Is there a gap in a weighted Motzkin chain?

Each site of an infinite chain has the states |0⟩, |u⟩, |d⟩, and H = Σhᵢ, where hᵢ acts on 2 consecutive sites as P₁ + P₂ + P₃ + P₄, with orthogonal projectors on
P₁: |0u⟩ − 2|u0⟩
P₂: |d0⟩ − 2|0d⟩
P₃: 2|00⟩ − |ud⟩
P₄: |du⟩
Bound Δ, the infimum of the positive spectrum over all finite defects and domain walls between zero-energy states.

All bounds are rounded outwards (lower ones down, upper ones up). The percentage width comes from the printed bounds, as does the percentage after “at least”, which is rounded down.

The moves conserve the count N(u) − N(d). Up to period 3, the repeating patterns on which no term acts are u and d.

Upper bounds. H maps a finite defect in such patterns only to other shapes and positions of it, and any positive level among these is at least Δ (z is the Bloch phase per step, tried at ±1). A search of hundreds of defects for low levels gave these examples:
- …ddd uuu… cannot move. On it H = 1.
- …uuu 0 uuu… only hops, in steps of 1. On it 5H = 5 − 2z − 2z⁻¹. At z = 1 this is 1/5.
- …uuu ddd… reaches more than 1000 shapes. Keeping 3, 10, 40, 200, 1000 of them, always adding the narrowest neighbour (widths up to 3, 4, 5, 6, 8), and minimizing ⟨H²⟩/⟨H⟩, which ignores zero modes, gives Δ ≤ 0.169, 0.1268, 0.1249, 0.1247, 0.1246.

On 3 sites, h₁+h₂ splits the strings on which it acts into connected classes:
000 0ud u0d ud0: [[8,−2,0,−2], [−2,2,−2,0], [0,−2,8,−2], [−2,0,−2,2]]/5, eigenvalues 0, 2/5, 8/5, 2
00u 0u0 u00 uud udu (and 1 more with this spectrum): [[5,−2,0,0,−2], [−2,5,−2,0,0], [0,−2,8,−2,0], [0,0,−2,1,0], [−2,0,0,0,6]]/5, characteristic polynomial (x − 1)(625x⁴ − 2500x³ + 3025x² − 1050x + 64), eigenvalues 0.0769, 0.445, 1, 1.55, …
0uu u0u uu0 (and 1 more with this spectrum): [[1,−2,0], [−2,5,−2], [0,−2,4]]/5, eigenvalues 0, 3/5, 7/5
0du d0u du0: [[9,−2,0], [−2,2,−2], [0,−2,9]]/5, eigenvalues 1/5, 9/5, 2
duu (and 1 more with this spectrum): 1

Lower bounds. Let εₘ be the least nonzero level of m consecutive terms with open ends. Terms more than 1 apart commute, so their products are ≥ 0, and ‖h‖ ≤ 1. Squaring the block and adding its translates, as Knabe did, then gives Δ ≥ (mεₘ − 1)/(m − 1), which no length below makes positive. More flexibly, a semidefinite program makes Σᵢⱼhᵢhⱼ/(m − |i − j|) − γΣhᵢ/m + Y⊗1 − 1⊗Y ≥ 0 on the block, where Y acts on the excited states of m − 1 terms, within each class of strings that they connect. Over all translates Y cancels and only distant products are missing, so H² ≥ γH and Δ ≥ γ.
m | largest matrix | εₘ ≥ | in the class of | unknowns in Y | γ | seconds
2 | 5 | 0.0769 | 00u | 4 | fails (≈ −0.77) | 0.02
3 | 12 | 0.0556 | 000u | 50 | 0.0327 | 0.05
4 | 30 | 0.0758 | 000uu | 371 | 0.107 | 0.1
5 | 76 | 0.0831 | 000uuu | 2625 | 0.1207 | 5
6 | 196 | 0.0853 | 000uuuu | – | not run | 0.2

What mattered at m = 4. Each version of that inequality is limited by a worst block state (uncertified), whose products at distance 0, 1, … add up to about the best γ, in units of its energy.
version | % of its energy in the leading parts of h | products by distance | γ
Y = 0 | P₃: 42, P₁: 29, P₂: 29, the rest: <1 | 1.000, −1.253, 0.060, 0.003 | none
no products beyond distance 1 | P₃: 41, P₁: 29, P₂: 29, P₄: 1 | 1.000, −1.242 | none
full | P₃: 57.2, P₁: 21.3, P₂: 21.3, the rest: 0.2 | 1.000, −1.144, 0.243, 0.008 | 0.107

So 0.1207 ≤ Δ ≤ 0.1246, a width of 3.1% of the upper bound. The level ε₆ ≤ 0.0854, with 22, 26, 2, 2, 26, 22% of its energy on successive terms (averaged over its degenerate states), lies at least 29% below Δ: the ends put it inside the bulk gap.